Adsorbed layer on the two-sublattice honeycomb lattice, with V₁, V₂, V₂′, ε_A and ε_B

The infinite two-sublattice honeycomb lattice consists of the integer points (x, y) with x − y ≡ 1 (type A) or 2 (type B) mod 3, with metric R² = x² + xy + y². Each site has an occupation n = 0 or 1, and H = Σ V nᵢnⱼ, counting each pair once, with couplings labelled by symmetry class. A particle also costs ε_A on type A and ε_B on type B. The particles model adatoms on the fcc (A) and hcp (B) hollows of a (111) face, ignoring any lower symmetry of the substrate.

class | R² | example | pairs per site
1 | 1 | (1,0) to (0,1), A–B | 3/2
2 | 3 | (1,0) to (0,2), A–A | 3/2
2′ | 3 | (2,0) to (0,1), B–B | 3/2

Bound the least energy per site E₀ at each coverage θ from 0 to 1, for (V₁, V₂, V₂′, ε_A, ε_B) = (12, 1, 2, 0, 6), (4, 2, 1, 0, 0), (12, 3, 4, 0, 5), (12, 6, 1, 0, 6) and (8, 3, 2, 2, 0).

With spatial averages θ = ⟨n⟩ and P = ⟨nᵢnⱼ⟩, the energy per site is E = (3/2)V₁P₁ + (3/2)V₂P₂ + (3/2)V₂′P₂′ + (1/2)ε_A θ_A + (1/2)ε_B θ_B. An inequality that holds in every state of a small cluster can be averaged over all the cluster's symmetry images. That makes it a linear constraint on these moments in any configuration, periodic or not. Below, a, b, c, … are the values on a cluster's sites, in order, and brackets give the classes of their pairs. Coexisting domains of two structures attain the chord between their points (θ, E). Kanamori's method proves a chord to be E₀ by writing E minus the chord as a sum of nonnegative terms. Overall θ = (θ_A + θ_B)/2.

For (12, 1, 2, 0, 6), E = 3θ_B + 18P₁ + (3/2)P₂ + 3P₂′. A search of periodic cells suggests these structures, with moments (θ_A, θ_B, P₁, P₂, P₂′):
I: the empty lattice; (0, 0, 0, 0, 0); θ = 0, E = 0
II: particles only at (1,0), with periods (3,0), (0,3) (6-site √3×√3 cell); (1/3, 0, 0, 0, 0); θ = 1/6, E = 0
III: particles only at (1,0), (0,2), with periods (3,0), (0,3) (6-site √3×√3 cell); (2/3, 0, 0, 1/3, 0); θ = 1/3, E = 1/2
IV: particles on type A and vacancies on type B; (1, 0, 0, 1, 0); θ = 1/2, E = 3/2
V: vacancies only at (2,0), (0,1), with periods (3,0), (0,3) (6-site √3×√3 cell); (1, 1/3, 1/3, 1, 0); θ = 2/3, E = 17/2
VI: vacancies only at (0,1), with periods (3,0), (0,3) (6-site √3×√3 cell); (1, 2/3, 2/3, 1, 1/3); θ = 5/6, E = 33/2
VII: the full lattice; (1, 1, 1, 1, 1); θ = 1, E = 51/2

Chord I–II is exact, as E = 3θ_B + 18P₁ + (3/2)P₂ + 3P₂′ ≥ 0.
On the equilateral triangle a (1,0), b (−1,1), c (0,2) [types AAA; all pairs in class 2], the integer N = a+b+c has ⟨N⟩ = 3θ_A and ⟨N²⟩ = 3θ_A + 6P₂, so (N−1)(N−2) ≥ 0 gives L₁ = 1 − 3θ_A + 3P₂ ≥ 0.
Chord II–III is exact, as E − (3θ − 1/2) = (1/2)L₁ + (3/2)θ_B + 18P₁ + 3P₂′ ≥ 0.
On (1,0), (0,2) [types AA; in class 2], L₂ = ⟨(1−a)(1−b)⟩ = 1 − 2θ_A + P₂ ≥ 0.
Chord III–IV is exact, as E − (6θ − 3/2) = (3/2)L₂ + 18P₁ + 3P₂′ ≥ 0.
On (1,0), (0,1) [types AB; in class 1], L₃ = ⟨(1−a)(1−b)⟩ = 1 − θ_A − θ_B + P₁ ≥ 0.
Chord IV–V is exact, as E − (42θ − 39/2) = (3/2)L₂ + 18L₃ + 3P₂′ ≥ 0.
On the equilateral triangle a (1,−1), b (2,0), c (0,1) [types BBB; all pairs in class 2′], (a+b+c−1)(a+b+c−2) ≥ 0 gives L₄ = 1 − 3θ_B + 3P₂′ ≥ 0.
Chord V–VI is exact, as E − (48θ − 47/2) = (3/2)L₂ + 18L₃ + L₄ + 3(1 − θ_A) ≥ 0.
On (2,0), (0,1) [types BB; in class 2′], L₅ = ⟨(1−a)(1−b)⟩ = 1 − 2θ_B + P₂′ ≥ 0.
Chord VI–VII is exact, as E − (54θ − 57/2) = (3/2)L₂ + 18L₃ + 3L₅ + 6(1 − θ_A) ≥ 0.

So at chemical potential μ the ground state has θ = 1/6 for 0 < μ < 3, θ = 1/3 for 3 < μ < 6, θ = 1/2 for 6 < μ < 42, θ = 2/3 for 42 < μ < 48 and θ = 5/6 for 48 < μ < 54. A linear program at fixed θ also bounds E₀, starting from the range that the one-site moments leave each term alone (Fréchet's inequalities). At the θ of II, III, IV, V and VI these already give E₀ ≥ 0, 1/2, 3/2, 17/2 and 33/2, which they attain. The L add nothing there.

For (4, 2, 1, 0, 0), E = 6P₁ + 3P₂ + (3/2)P₂′. The candidates are:
I: θ = 0, E = 0
VIII: particles only at (1,0), (1,2), with periods (2,2), (−2,4) (8-site 2×2 cell); (1/4, 1/4, 0, 0, 0); θ = 1/4, E = 0
IX: particles only where 4x − y ≡ 1, 8, 11, 14, 20 mod 21 (14-site √7×√7 cell); (1/7, 4/7, 0, 0, 2/7); θ = 5/14, E = 3/7
X: vacancies on type A and particles on type B; (0, 1, 0, 0, 1); θ = 1/2, E = 3/2
XI: vacancies only at (1,0), (0,2), with periods (3,0), (0,3) (6-site √3×√3 cell); (1/3, 1, 1/3, 0, 1); θ = 2/3, E = 7/2
XII: vacancies only at (1,0), with periods (3,0), (0,3) (6-site √3×√3 cell); (2/3, 1, 2/3, 1/3, 1); θ = 5/6, E = 13/2
VII: θ = 1, E = 21/2

Chord I–VIII is exact, as E = 6P₁ + 3P₂ + (3/2)P₂′ ≥ 0.
On the centred triangle a (1,0), b (−1,1), c (0,1), d (0,2) [types AABA; ac, bc, cd in class 1; ab, ad, bd in 2], N = a+b+c+d has ⟨N⟩ = 3θ_A + θ_B and ⟨N²⟩ = 3θ_A + θ_B + 6P₁ + 6P₂, so (N−1)(N−2) ≥ 0 gives L₆ = 1 − 3θ_A − θ_B + 3P₁ + 3P₂ ≥ 0.
On the centred triangle a (1,−1), b (1,0), c (2,0), d (0,1) [types BABB; ab, bc, bd in 1; ac, ad, cd in 2′], N = a+b+c+d has ⟨N⟩ = θ_A + 3θ_B and ⟨N²⟩ = θ_A + 3θ_B + 6P₁ + 6P₂′, so (N−1)(N−2) ≥ 0 gives L₇ = 1 − θ_A − 3θ_B + 3P₁ + 3P₂′ ≥ 0.
Chord VIII–IX is exact, as E − (4θ − 1) = (1/2)L₆ + (1/2)L₇ + 3P₁ + (3/2)P₂ ≥ 0.
On (1,0), (2,0), (0,1) [types ABB; ab, ac in 1; bc in 2′], (a+b+c−1)(a+b+c−2) ≥ 0 gives L₈ = 1 − θ_A − 2θ_B + 2P₁ + P₂′ ≥ 0.
Chord IX–X is exact, as E − ((15/2)θ − 9/4) = (3/4)L₆ + (3/2)L₈ + (3/4)P₁ + (3/4)P₂ ≥ 0.
On (1,0), (0,1), (0,2) [types ABA; ab, bc in 1; ac in 2], (a+b+c−1)(a+b+c−2) ≥ 0 gives L₉ = 1 − 2θ_A − θ_B + 2P₁ + P₂ ≥ 0.
Chord X–XI is exact, as E − (12θ − 9/2) = (3/2)L₅ + 3L₉ ≥ 0.
Chord XI–XII is exact, as E − (18θ − 17/2) = L₁ + 6L₃ + (3/2)L₅ ≥ 0.
Chord XII–VII is exact, as E − (24θ − 27/2) = 3L₂ + 6L₃ + (3/2)L₅ + 3(1 − θ_B) ≥ 0.
So θ = 1/4 for 0 < μ < 4, θ = 5/14 for 4 < μ < 15/2, θ = 1/2 for 15/2 < μ < 12, θ = 2/3 for 12 < μ < 18 and θ = 5/6 for 18 < μ < 24.

For (12, 3, 4, 0, 5), E = (5/2)θ_B + 18P₁ + (9/2)P₂ + 6P₂′. The candidates are:
I: θ = 0, E = 0
II: θ = 1/6, E = 0
VIII: θ = 1/4, E = 5/8
XIII: particles only where 4x − y ≡ 1, 4, 7, 14, 16 mod 21 (14-site √7×√7 cell); (4/7, 1/7, 0, 2/7, 0); θ = 5/14, E = 23/14
IV: θ = 1/2, E = 9/2
XIV: vacancies only where 4x − y ≡ 1, 8, 11, 14, 20 mod 21 (14-site √7×√7 cell); (6/7, 3/7, 2/7, 5/7, 1/7); θ = 9/14, E = 72/7
V: θ = 2/3, E = 34/3
VI: θ = 5/6, E = 121/6
VII: θ = 1, E = 31

Chord I–II is exact, as E = (5/2)θ_B + 18P₁ + (9/2)P₂ + 6P₂′ ≥ 0.
Chord II–VIII is exact, as E − ((15/2)θ − 5/4) = (5/4)L₆ + (57/4)P₁ + (3/4)P₂ + 6P₂′ ≥ 0.
Chord VIII–XIII is exact, as E − ((19/2)θ − 7/4) = (3/2)L₆ + (1/4)L₇ + (51/4)P₁ + (21/4)P₂′ ≥ 0.
Chord XIII–IV is exact, as E − (20θ − 11/2) = L₇ + (9/2)L₉ + 6P₁ + 3P₂′ ≥ 0.
On the sites of L₆, N = a+b+c+d has ⟨N⟩ = 3θ_A + θ_B and ⟨N²⟩ = 3θ_A + θ_B + 6P₁ + 6P₂, so (N−2)(N−3) ≥ 0 gives L₁₀ = 3 − 6θ_A − 2θ_B + 3P₁ + 3P₂ ≥ 0.
Chord IV–XIV is exact, as E − ((81/2)θ − 63/4) = (15/4)L₂ + (21/4)L₃ + 6L₈ + (1/4)L₁₀ ≥ 0.
On the sites of L₇, N = a+b+c+d has ⟨N⟩ = θ_A + 3θ_B and ⟨N²⟩ = θ_A + 3θ_B + 6P₁ + 6P₂′, so (N−2)(N−3) ≥ 0 gives L₁₁ = 3 − 2θ_A − 6θ_B + 3P₁ + 3P₂′ ≥ 0.
Chord XIV–V is exact, as E − (44θ − 18) = (9/2)L₂ + (15/2)L₃ + (9/2)L₈ + (1/2)L₁₁ ≥ 0.
Chord V–VI is exact, as E − (53θ − 24) = (9/2)L₂ + (33/2)L₃ + (3/2)L₄ + (1/2)L₁₁ ≥ 0.
Chord VI–VII is exact, as E − (65θ − 34) = (9/2)L₂ + 18L₃ + 6L₅ + (11/2)(1 − θ_A) ≥ 0.
So θ = 1/6 for 0 < μ < 15/2, θ = 1/4 for 15/2 < μ < 19/2, θ = 5/14 for 19/2 < μ < 20, θ = 1/2 for 20 < μ < 81/2, θ = 9/14 for 81/2 < μ < 44, θ = 2/3 for 44 < μ < 53 and θ = 5/6 for 53 < μ < 65.

For (12, 6, 1, 0, 6), E = 3θ_B + 18P₁ + 9P₂ + (3/2)P₂′. The candidates are:
I: θ = 0, E = 0
II: θ = 1/6, E = 0
VIII: θ = 1/4, E = 3/4
IX: θ = 5/14, E = 15/7
X: θ = 1/2, E = 9/2
XI: θ = 2/3, E = 21/2
XII: θ = 5/6, E = 39/2
VII: θ = 1, E = 63/2

Chord I–II is exact, as E = 3θ_B + 18P₁ + 9P₂ + (3/2)P₂′ ≥ 0.
Chord II–VIII is exact, as E − (9θ − 3/2) = (3/2)L₆ + (27/2)P₁ + (9/2)P₂ + (3/2)P₂′ ≥ 0.
Chord VIII–IX is exact, as E − (13θ − 5/2) = 2L₆ + (1/2)L₇ + (21/2)P₁ + 3P₂ ≥ 0.
Chord IX–X is exact, as E − ((33/2)θ − 15/4) = (9/4)L₆ + (3/2)L₈ + (33/4)P₁ + (9/4)P₂ ≥ 0.
Chord X–XI is exact, as E − (36θ − 27/2) = 9L₃ + (3/2)L₅ + 3L₆ ≥ 0.
Chord XI–XII is exact, as E − (54θ − 51/2) = 9L₃ + (3/2)L₅ + 3L₁₀ + 6(1 − θ_B) ≥ 0.
Chord XII–VII is exact, as E − (72θ − 81/2) = 9L₂ + 18L₃ + (3/2)L₅ + 12(1 − θ_B) ≥ 0.
So θ = 1/6 for 0 < μ < 9, θ = 1/4 for 9 < μ < 13, θ = 5/14 for 13 < μ < 33/2, θ = 1/2 for 33/2 < μ < 36, θ = 2/3 for 36 < μ < 54 and θ = 5/6 for 54 < μ < 72.

For (8, 3, 2, 2, 0), E = θ_A + 12P₁ + (9/2)P₂ + 3P₂′. The candidates are:
I: θ = 0, E = 0
XV: particles only at (0,1), with periods (3,0), (0,3) (6-site √3×√3 cell); (0, 1/3, 0, 0, 0); θ = 1/6, E = 0
VIII: θ = 1/4, E = 1/4
IX: θ = 5/14, E = 1
X: θ = 1/2, E = 3
XVI: vacancies only where 4x − y ≡ 1, 4, 7, 14, 16 mod 21 (14-site √7×√7 cell); (3/7, 6/7, 2/7, 1/7, 5/7); θ = 9/14, E = 93/14
XI: θ = 2/3, E = 22/3
XII: θ = 5/6, E = 79/6
VII: θ = 1, E = 41/2

Chord I–XV is exact, as E = θ_A + 12P₁ + (9/2)P₂ + 3P₂′ ≥ 0.
Chord XV–VIII is exact, as E − (3θ − 1/2) = (1/2)L₇ + (21/2)P₁ + (9/2)P₂ + (3/2)P₂′ ≥ 0.
Chord VIII–IX is exact, as E − (7θ − 3/2) = (1/2)L₆ + L₇ + (15/2)P₁ + 3P₂ ≥ 0.
Chord IX–X is exact, as E − (14θ − 4) = L₆ + 3L₈ + 3P₁ + (3/2)P₂ ≥ 0.
Chord X–XVI is exact, as E − ((51/2)θ − 39/4) = (9/4)L₃ + (9/4)L₅ + (9/2)L₉ + (1/4)L₁₁ ≥ 0.
Chord XVI–XI is exact, as E − (29θ − 12) = (9/2)L₃ + 3L₅ + 3L₉ + (1/2)L₁₀ ≥ 0.
Chord XI–XII is exact, as E − (35θ − 16) = (15/2)L₃ + 3L₅ + (3/2)L₁₀ + (1 − θ_B) ≥ 0.
Chord XII–VII is exact, as E − (44θ − 47/2) = (9/2)L₂ + 12L₃ + 3L₅ + 4(1 − θ_B) ≥ 0.
So θ = 1/6 for 0 < μ < 3, θ = 1/4 for 3 < μ < 7, θ = 5/14 for 7 < μ < 14, θ = 1/2 for 14 < μ < 51/2, θ = 9/14 for 51/2 < μ < 29, θ = 2/3 for 29 < μ < 35 and θ = 5/6 for 35 < μ < 44.

The searches whose results were kept took 0.02 s, with candidate clusters and inequalities already listed.